Delsarte–Yudin bounds for 92 axes on ℝP⁶ with the inverse-cube repulsion 1/r³

N = 92 undirected axes in ℝ⁷ act as classical particles. Two at an angle θ have the distance r = sin θ. The energy E sums 1/r³ over all 4186 pairs, and E₀ is its minimum.

Bounds are rounded outwards (lower ones down, upper ones up). Gaps come from the printed bounds, and shares of the gap are rounded so that they add up.

With t = cos²θ, a pair has f(t) = 1/(1 − t)^(3/2). The zonal polynomials of ℝP⁶ are P₁ = (7t − 1)/6, P₂ = (33t² − 18t + 1)/16, P₃ = (143t³ − 143t² + 33t − 1)/32, P₄ = (4199t⁴ − 6188t³ + 2730t² − 364t + 7)/384, … By the addition theorem, each structure factor S_k = 1 + (1/46) Σ_pairs P_k(t) is a sum of squares. For h = Σ c_k P_k,
E = 4232 c₀ − 46 h(1) + Σ_pairs (f − h) + 46 Σ_(k≥1) c_k S_k,
so E₀ ≥ 4232 c₀ − 46 h(1) if h ≤ f and c₁, c₂, … ≥ 0.

Where should h touch f? The uniform moments are ⟨t^j⟩ = 1/7, 1/21, 5/231, 5/429, … If S₁ to S_m vanished, a particle's 91 partners would have Σ t^j = 92⟨t^j⟩ − 1 = 85/7, 71/21, 229/231, 31/429, … up to j = m. Rule m, the Gauss or Radau quadrature for these sums, puts w partners at each root t of a polynomial. As f's derivatives are nonnegative, its Hermite interpolant there is an h ≤ f. Each has c_k ≥ 0, and proves E₀ ≥ 46 Σ w f. The last column is the rule's own 1 + Σ w P_(m+1)(t), which no real configuration can make negative. All entries are calculated from the unrounded t and w.
m | polynomial | t (w) | f(t) | lower bound | S_(m+1)
1 | 637t − 85 | 0.133 (91) | 1.240 | 5189 | −3.6
2 | t(255t − 71) | 0 (47.39), 0.278 (43.61) | 1.000, 1.631 | 5452.8 | −0.22
3 | 264t² − 81t + 1 | 0.013 (51.97), 0.294 (39.03) | 1.020, 1.686 | 5463.81 | 2.4
At m = 4, the rule has a root outside (0, 1). Rule 3 has S₅ = 0.40, S₆ = 0.80, S₇ = 1.4, S₈ = 0.77, S₉ = 0.99, and nothing negative up to k = 16, so by duality those degrees add nothing.

For an explicit h of degree 3, round the nodes to 0.01, 0.01, 0.29, 0.29 (doubled where h is tangent). Calculated unrounded and shown to 6 decimals, f's divided differences are
order 0: 1.01519, 1.01519, 1.671523, 1.671523
order 1: 1.538166, 2.344049, 3.531388
order 2: 2.878153, 4.240495
order 3: 4.865505
h = 1.01519 + 1.538166(t − 0.01) + 2.878153(t − 0.01)² + 4.865505(t − 0.01)²(t − 0.29)
= 0.999955 + 1.50931t + 1.369846t² + 4.865505t³
= 1.386115 + 3.246516 P₁ + 3.023201 P₂ + 1.088784 P₃.
Here f − h = (t − 0.01)²(t − 0.29)² f⁽⁴⁾(ξ)/24 ≥ 0, h(1) = 8.744616 and E₀ ≥ 5463.7.

The best of 1000 numerical descents has, numerically, 7 kinds of site, with t from 0 to 0.532. Its verified energy gives 5463.81 ≤ E₀ ≤ 5468.94. Random positions average 6164.4, so the correlation energy (the amount that the upper bound saves) is 695.5. Relative to the correlation energy, the gap is 40% at degree 1, 2.3% at 2 and 0.74% at 3.

Of the remaining gap of 5.13, Σ (f − h) supplies 69.6% (all shares are uncertified, and from unrounded values). Here the trial's pairs are assigned to the relaxed optimum's nearest shell in t:
r | partners, relaxed | partners, trial | share of gap
0.840 | 39.0 | 38.61 | 50.7%
0.994 | 52.0 | 52.39 | 18.9%
The S_k supply 30.4%. Forbidding P_k at degree 3 adds the last column to the relative gap. A 0 means zero within the solvers' tolerance.
k | c_k | relaxed S_k | trial S_k | share of gap | loss
1 | 3.26 | 0 | 6.5×10⁻⁵ | 0.2% | 164%
2 | 3.05 | 0 | 0.0018 | 4.8% | 39%
3 | 1.11 | 0 | 0.025 | 25.4% | 1.6%

No slack term can exceed the gap, so a ground state has every r ≥ 0.45 (by interval bounds on the last f − h; the trial's least is 0.684) and S₁ ≤ 5.13/(46c₁) ≤ 0.035.